Lower bounds from smaller clusters, for charges (−4, +3, +3, −2) of masses (2, 1, 1, 1)

Four point charges move in continuous three-dimensional space, with H = Σ pᵢ²/2mᵢ + Σᵢ<ⱼ qᵢqⱼ/rᵢⱼ and ħ = 1. Particles 1 to 4 have charges −4, +3, +3, −2 and masses 2, 1, 1, 1. E is the bottom of the spectrum, at zero total momentum, with identical particles symmetric in space. Labels such as 12 name groups of particles. Bound E by splitting H.

Bounds are rounded outwards (lower ones down, upper ones up). Gaps, and percentages of them, come from the printed numbers.

If H is split into pieces, E is at least the sum of their ground energies. An attraction −g/r with kinetic energy νk²/2, where the momentum k is conjugate to the separation, has the ground energy −g²/(2ν). An isolated pair has ν = 1/mᵢ + 1/mⱼ:
attracting pairs | g | ν | energy alone
12, 13 | 12 | 1.5 | −48
24, 34 | 6 | 2 | −9

Drop the repulsions (14, 23) and divide each particle's kinetic energy equally among its attractions. Rounded down, the pairs get ν₁₂ = ν₁₃ = 0.75; ν₂₄ = ν₃₄ = 1, so E ≥ −½[2 × 144/0.75 + 2 × 36/1] = −228.00. Better, particle 1 gives 0.5 to 12 and 0.5 to 13; 2 gives 0.92 to 12 and 0.08 to 24; 3 gives 0.92 to 13 and 0.08 to 34; 4 gives 0.5 to 24 and 0.5 to 34. Then ν₁₂ = ν₁₃ = 1.17; ν₂₄ = ν₃₄ = 0.58, and E ≥ −½[2 × 144/1.17 + 2 × 36/0.58] ≥ −185.15.

At zero total momentum p₁ can be eliminated, and any combination Σcₙpₙ with cⱼ − cᵢ = 1 (and c₁ = 0) is conjugate to the separation of i and j. A semidefinite program picks
k₁₂ = p₂ + 0.201p₃ + 0.391p₄, ν₁₂ = 1.36
k₁₃ = 0.201p₂ + p₃ + 0.391p₄, ν₁₃ = 1.36
k₂₄ = −0.271p₂ + 0.085p₃ + 0.729p₄, ν₂₄ = 1.019
k₃₄ = 0.085p₂ − 0.271p₃ + 0.729p₄, ν₃₄ = 1.019
To three decimals, Σνk² is 1.497p₂² + 1.497p₃² + 1.499p₄² + p₂·p₃ + 1.001p₂·p₄ + 1.001p₃·p₄, and twice the kinetic energy is 1.5p₂² + 1.5p₃² + 1.5p₄² + p₂·p₃ + p₂·p₄ + p₃·p₄. Unrounded, the latter minus the former is positive semidefinite. So E ≥ −½[2 × 144/1.36 + 2 × 36/1.019] ≥ −141.22.

A triple can also keep part of a repulsion. Each takes a positive part of the kinetic form, which fixes its three ν (rounded here, with their shares of the isolated values; the rest of each is spent in triples that lack that pair). Its energy is at least inf (hφ)/φ for its Hamiltonian h and any φ > 0 (Barta). Here log φ is a polynomial of 255 terms in compactified distances, and Bernstein expansions verify the infimum. With optimized shares:
123: potential −9.12/r₁₂ − 9.12/r₁₃ + 9/r₂₃, with ν₁₂ = 1.056 (70%), ν₁₃ = 1.056 (70%), ν₂₃ = 0.992 (50%). Its pair 12 alone would have −39.38, and the triple is above −41.889.
124 (and likewise 134): potential −2.88/r₁₂ − 6/r₂₄ + 4/r₁₄, with ν₁₂ = 0.4373 (29%), ν₂₄ = 1.3836 (69%), ν₁₄ = 0.4529 (30%). Its pair 24 alone would have −13.01, and the triple is above −13.086.
No attraction goes to 234. So E ≥ −41.889 − 2 × 13.086 ≥ −68.07.

From above, 200 correlated Gaussians give E ≤ −64.35, in ball arithmetic. Relative to that energy:
pieces | E ≥ | gap | seconds
pairs, equal shares | −228.00 | 254% | –
pairs, tuned shares | −185.15 | 188% | –
pairs, mixed momenta | −141.22 | 119% | 0.02
triples | −68.07 | 5.8% | 56
Thus −68.07 ≤ E ≤ −64.35, from the row for triples. Triples close 95% of the gap that pairs leave.

The rest is uncertified. The triples' own trial energies add up to −67.62, so up to about 12% of their gap comes from bounding them, and the rest from the splitting. With the repulsions dropped, the best triples would give about −138. In the Gaussian state the repulsion is 17.1 (14) and 29.6 (23), or 61% of the pairs' gap of 76.87. Each triple's mean in that state exceeds its bound. The last column is the loss, relative to |E|, of the best splitting without that triple and its copies.
triple | mean | excess, over all copies | loss without it
123 | −40.614 | 1.275 | 51%
124 (×2) | −11.870 | 2.432 | 40%

The relaxations' optimal ⟨1/r⟩, beside the Gaussian state's:
pairs | coupling | pairs' optimum | triples' optimum | Gaussians
12, 13 | −12 | 8.82 | 5.9 | 6.12
14 | +8 | dropped | 2.2 | 2.14
23 | +9 | dropped | 2.8 | 3.29
24, 34 | −6 | 5.89 | 3.0 | 2.39